Which of these steps are valid? Checking proposed lower bounds for the ²P energy of P¹²⁺

In P¹²⁺, N = 3 electrons move around a fixed nucleus of charge Z = 15. In atomic units their nonrelativistic Hamiltonian is H = Σ h_i + Σ 1/r_ij, with h = −½∇² − Z/r and the second sum over the 3 pairs. We bound E, the lowest energy with total spin S = 1/2, orbital angular momentum L = 1 and even parity, in the continuum and not just in a basis set. H conserves those and the z components of S and L, so we fix them all. States and levels of H always mean those of this sector. Working is shown rounded, but the final bounds have been verified in interval arithmetic from the exact integrals. Bounds on E are rounded outwards, and other bounds may be too. Some working uses unrounded values, so its last digits may not match, and a number printed as zero may only be small.

Shells and pairs
The levels of h are −Z²/2n², which is −112.5 for the K shell (1s) and −28.125 for the L shell (2s and 2p). Call everything orthogonal to them external, or X. There h ≥ −Z²/18 = −12.50. With two K electrons, the remaining one would need l = 1, which has odd parity. The lowest occupation of the shells is KL², with a one-electron energy of −(3/4)Z² = −168.75. Its only ²P term comes from the configuration 1s 2p². Call it Φ. Here are the hydrogenic pair states, with the mean number of pairs that Φ has in each.
pair | number | ⟨r₁₂⟩ | ⟨1/r₁₂⟩
1s2s ¹S | 0 | 0.4114 | 3.477
1s2s ³S | 0 | 0.4174 | 2.819
1s2p ¹P° | 3/2 | 0.3406 | 3.898
1s2p ³P° | 1/2 | 0.3588 | 3.386
2p² ³P | 1 | 0.4813 | 2.461

The upper bound
Summed over the pairs, the repulsion is (3/2)·3.898 + (1/2)·3.386 + 2.461 = 10.00, so the hydrogenic state has the energy −158.75. With Z − q in place of Z in its orbitals, it has −(3/4)(Z² − q²) + 0.6667(Z − q). That is least at q = 0.444, and gives E ≤ −158.89. Hydrogenic orbitals with the separate charges 15 for 1s and 13.7 for 2p give E ≤ −159.18.

A valid lower bound to start from
Bazley's inequality says that 1/r₁₂ ≥ Π(Π r₁₂ Π)⁻¹Π for any projector Π on pair states. For each pair we may choose Π according to where the other electrons are, since that commutes with everything that acts on the pair. Take Π to project on the KL or LL pair states, whichever makes the number of K electrons 1, and Π = 0 if neither does. The resulting Hamiltonian conserves the occupation of the shells. With one K electron, each pair within the K and L shells keeps a repulsion of 1/⟨r₁₂⟩. All other pairs keep nothing.

Φ keeps a repulsion of (3/2)·2.936 + (1/2)·2.787 + 2.078 = 7.88, which gives an energy of −160.87. Each other occupation that occurs in the sector has a floor under its energy.
occupation | one-electron energy ≥ | lowest term | repulsion kept | floor
KLX | −153.12 | 1s 2s ³S | 2.40 | −150.73
KX² | −137.50 | – | 0 | −137.50
Of the remaining occupations that symmetry doesn't rule out, L³ has the lowest floor, −84.38.
So −160.88 ≤ E ≤ −159.18. Here, as exercises, are some proposals for other steps that a proof might take. We set them knowing the answers, and any of them may be wrong on purpose. An operator inequality has to hold in every state, so one test function can refute it, but only an argument can confirm it.

Proposal 1
Let the pair state ψ = 1s2p ¹P° keep more, at the price of an attraction in every other pair state: 1/r₁₂ ≥ 3.68|ψ⟩⟨ψ| − κ(1 − |ψ⟩⟨ψ|), with κ = 10.
Check: This gives up 3.898 − 3.68 = 0.218 in ψ. Test it on f = [1 + c(r₁₂ − ⟨r₁₂⟩)]ψ, which keeps the electrons further apart and has ⟨ψ|f⟩ = 1. With u = ⟨r₁₂⟩⟨1/r₁₂⟩ − 1 = 0.327, its repulsion is ⟨1/r₁₂⟩ − 2cu + c²u⟨r₁₂⟩, and its weight outside ψ is c² times the variance of r₁₂, which is 0.0258. At the worst c, 0.887, we find that ψ must give up at least 0.327²/(0.327·0.341 + 10·0.0258) = 0.291. So the step is false. For a sufficient condition, the Schur complement shows that it is enough to give up 1/(1/Δ + κ/σ²), where Δ = ⟨1/r₁₂⟩ − 1/⟨r₁₂⟩ = 0.962 and σ² = 9.95 is the variance of 1/r₁₂. That comes to 0.489, so the step becomes valid with 3.40 in place of 3.68.

Proposal 2
Replace the repulsion by a simpler function, with 1/r₁₂ ≥ 7.8 exp(−3.1r₁₂).
Check: The function exp(3.1r)/r is least at r = 1/3.1, where it is 3.1e = 8.43. That has to be at least 7.8, so the step is valid. Summed over the pairs of Φ, the right side has the mean 7.8·1.02 = 7.99, against the 7.88 that Bazley's inequality keeps.

Proposal 3
Suppose that an outer electron feels the screening potential 2/(r + 0.15). Make its levels exactly solvable, with 2/(r + 0.15) ≥ 1.2/r − 0.036/r².
Check: Multiplied by r²(r + 0.15), this says that 0.800r² − 0.144r + 0.00540 ≥ 0. That needs 0.144 to be at most 2√(0.800·0.00540) = 0.131. So the step is false. At r = 0.0900 the two sides are 8.33 and 8.89.

Proposal 4
For the pair state ψ = 2p² ³P, use 1/r₁₂ ≥ w|ψ⟩⟨ψ| with w = (5/6)⟨1/r₁₂⟩.
Check: Here w = (5/6)·2.461 = 2.05. The sharpest test is the function f = r₁₂ψ, for which the left side is ⟨f|1/r₁₂|f⟩ = ⟨r₁₂⟩ = 0.481 and the right side is w⟨r₁₂⟩² = 0.475. So the step is valid, and follows from Bazley's inequality, which keeps 1/0.4813 = 2.08.

Proposal 5
Bound the repulsion from above by the kinetic energy, so as to control a term of the wrong sign. For triplet pairs such as 1s2p ³P°, use 1/r₁₂ ≤ 0.034(−½∇₁² − ½∇₂²) + 2.8.
Check: In that state the two sides are 3.39 and 7.58. The pair's kinetic energy is that of its centre of mass, which can be as small as we like, plus −∇² in the relative position. A triplet's relative motion has odd angular momentum, at least l = 1. So we need the lowest such level of the hydrogenic operator −0.034∇² − 1/r, which is −1/(16·0.034) = −1.84, to be at least −2.8. The step is valid.

Proposal 6
Keep part of the repulsion in all the other pair states too. With ψ = 1s2p ¹P°, V = 1/r₁₂ and Q = 1 − |ψ⟩⟨ψ|, use V ≥ 2.28|ψ⟩⟨ψ| + 0.3QVQ.
Check: Bazley's loss Δ = 3.898 − 1/0.3406 = 0.962 is a Schur complement: it is what the coupling QVψ costs when all of QVQ is there to resist it. With only 0.7 of QVQ left, the cost is Δ/0.7 = 1.37, and it is reached by f = [1 + c(r₁₂ − ⟨r₁₂⟩)]ψ with c = 1/(0.7⟨r₁₂⟩) = 4.19. So ψ can keep up to 2.524, and the step is valid.

Proposal 7
Give both ψ = 1s2p ³P° and the excited pair ψ′ = 1s3p ³P° some repulsion, with 1/r₁₂ ≥ 2.48|ψ⟩⟨ψ| + 1.1|ψ′⟩⟨ψ′|.
Check: The mean distances are 0.3588 and 0.8425, whose inverses are 2.79 and 1.19, so each term would be valid alone. But the two states have the same symmetry, and r₁₂ has an element of size 0.110 between them. The sum is valid exactly if the 2 × 2 matrix of r₁₂ is at most diag(1/2.48, 1/1.1). The diagonal margins are 0.0445 and 0.0666, and their geometric mean, 0.0544, has to be at least that element. So the step is false. The second coefficient would have to come down to 1/(0.8425 + 0.110²/0.0445) = 0.897.

Proposal 8
Use Temple's inequality, E ≥ μ − σ²/(β − μ), where μ and σ² are the mean and variance of H in Φ. For the second level β, take μ plus the one-electron energy needed to reach KLX.
Check: Here μ = −158.75 and σ² = 21.8. With β = −143.12, the formula gives −160.15. The inequality needs β to be above μ, and no higher than the true second level. This β assumes that an excited state has as much repulsion as Φ. But the matrix of H on Φ and the hydrogenic 1s 2p 3p states of the same term has a second eigenvalue of −146.82, and the true second level can only be lower. So the step is false. What we have proved is that H is at least −150.73 on the sector's states orthogonal to Φ, so by the min-max principle its second level is at least that. With that β, Temple's inequality gives E ≥ −161.48.